Two-mode Dicke model of 2 + 20 qubits with a direct dipole coupling

Qubits with Pauli matrices X, Y, Z form groups of N = 2 and 20, and Σₛ sums over group s. They couple to two untruncated modes through q = a + a†, q′ = b + b† and yₛ = ΣₛXᵢ/√Nₛ. In units of a's quantum,
H = a†a + 4b†b + 0.25Σ₁Zᵢ + Σ₂Zᵢ + 0.5qy₁ + 0.25qy₂ − 0.2q′y₁ + 0.2q′y₂ − 0.1y₂².
Enclose the ground energy E over all spin sectors, and ⟨q²⟩.

Bounds are rounded outwards (lower ones down, upper ones up), and product states' energies are rounded up. Gaps come from the printed numbers.

With |A|² = A†A, a†a = |a − a†|²/4 + q²/4 − 1/2, so the commuting coordinates x = (q, q′, y₁, y₂) have the potential xᵀKx/4, with K = [1, 0, 1, 0.5; 0, 4, −0.4, 0.4; 1, −0.4, 0, 0; 0.5, 0.4, 0, −0.4]. The qubits' splittings are Δ = 0.5, 2. If each group were an oscillator (Holstein–Primakoff), the squared frequencies would be the eigenvalues of diag(1, 4, 0.5, 2)(K + diag(0, 0, 0.5, 2)), so z⁴ − 20.45z³ + 72.85z² − 48.131z − 14.704 = 0 and z ≈ −0.224, 1.22, 3.34, 16.1. A negative root means that ⟨X⟩ = 0 is unstable at large N, so there is no estimate. A product state with ⟨X⟩ = 0.909, 0.099, and each mode in its best Gaussian state, gives E ≤ −20.803. Ritz's method on 19488 permutation-symmetric states about ⟨X⟩ = 0 gives E ≤ −20.932, a gain of C ≈ 0.129.

From below, subtract |A|²/4 for one operator A on each mode and each qubit, as if the ground state were a Gaussian in x.
For a: A = (a − a†) + 0.897q − 0.003q′ + 0.905y₁ + 0.192y₂. Its commutator leaves (0.897 − 1)/2 = −0.0515.
For b: A = 2(b − b†) − 0.006q + 1.997q′ − 0.183y₁ + 0.139y₂. Its commutator leaves (3.994 − 4)/2 = −0.003.
For a qubit of group 1: A = −icY + 1.116(X − y₁/√2) + (0.348q − 0.035q′ + 0.617y₁ − 0.029y₂)/√2. Its own X has the weight 1.116 + (0.617 − 1.116)/2 = 0.8665, so c = 0.5/0.8665 ≈ 0.57703 makes the commutator supply 0.25Z. In the sum over the group, Σ(X − y/√N)² = N − y² and its cross terms cancel, so the group costs 2(c² + 1.116²)/4 ≤ 0.79.
For a qubit of group 2: A = −icY + 1.427(X − y₂/√20) + (0.269q + 0.097q′ − 0.104y₁ + 1.256y₂)/√20. Its own X has the weight 1.427 + (1.256 − 1.427)/20 = 1.41845, so c = 2/1.41845 ≈ 1.4100, and the cost is 20(c² + 1.427²)/4 ≤ 20.123.
Let W's rows be the linear forms in x that end each A. What is left of K is
K + diag(0, 0, 1.116², 1.427²) − WᵀW = [0.00189, 0.00076, 0.000377, 0.000838; 0.00076, 0.001348, −0.000151, 0.000146; 0.000377, −0.000151, 0.001437, 0.000194; 0.000838, 0.000146, 0.000194, 0.001767].
That is positive semidefinite, with the nonzero pivots 0.0019, 0.0010, 0.0013, 0.0014, so E ≥ −0.0515 − 0.003 − 0.79 − 20.123 = −20.9675.

With more digits, and with parts of W left out:
restriction | lower bound | gap/C | time
no x in the modes' A (adiabatic) | −23.309 | 18 | 20 ms
W diagonal | −21.853 | 7.1 | 20 ms
no q or q′ in the qubits' A | −21.065 | 1.0 | 10 ms
no y in the modes' A | −21.271 | 2.6 | 20 ms
no restriction | −20.964 | 0.25 | 10 ms

Re-optimized squares give H + 0.05q² ≥ −20.836 and H − 0.05q² ≥ −21.16. Subtracting E ≤ −20.932 and dividing shows 1.92 ≤ ⟨q²⟩ ≤ 4.56 in the ground state, where a's vacuum has 1.

With one thing changed, and C taken afresh in each row:
change | product state's ⟨X⟩ | its energy | oscillator estimate | E | gap/C
mode–qubit couplings × 0.25 | 0, 0 | −20.600000 | −20.619140 | [−20.618577, −20.618543] | 0.0018
× 0.5 | 0, 0 | −20.60000 | −20.66944 | [−20.66342, −20.66265] | 0.012
× 0.75 | 0.61, 0.034 | −20.6135 | unstable | [−20.7606, −20.7535] | 0.051
× 1.5 | 0.989, 0.303 | −21.832 | unstable | [−21.982, −21.915] | 0.81
× 2 | 0.998, 0.602 | −24.459 | unstable | [−24.609, −24.537] | 0.92
each N × 4 | 0.909, 0.1 | −82.917 | unstable | [−83.060, −82.985] | 1.1
each N × 20 | 0.909, 0.1 | −414.189 | unstable | [−414.325, −414.254] | 1.1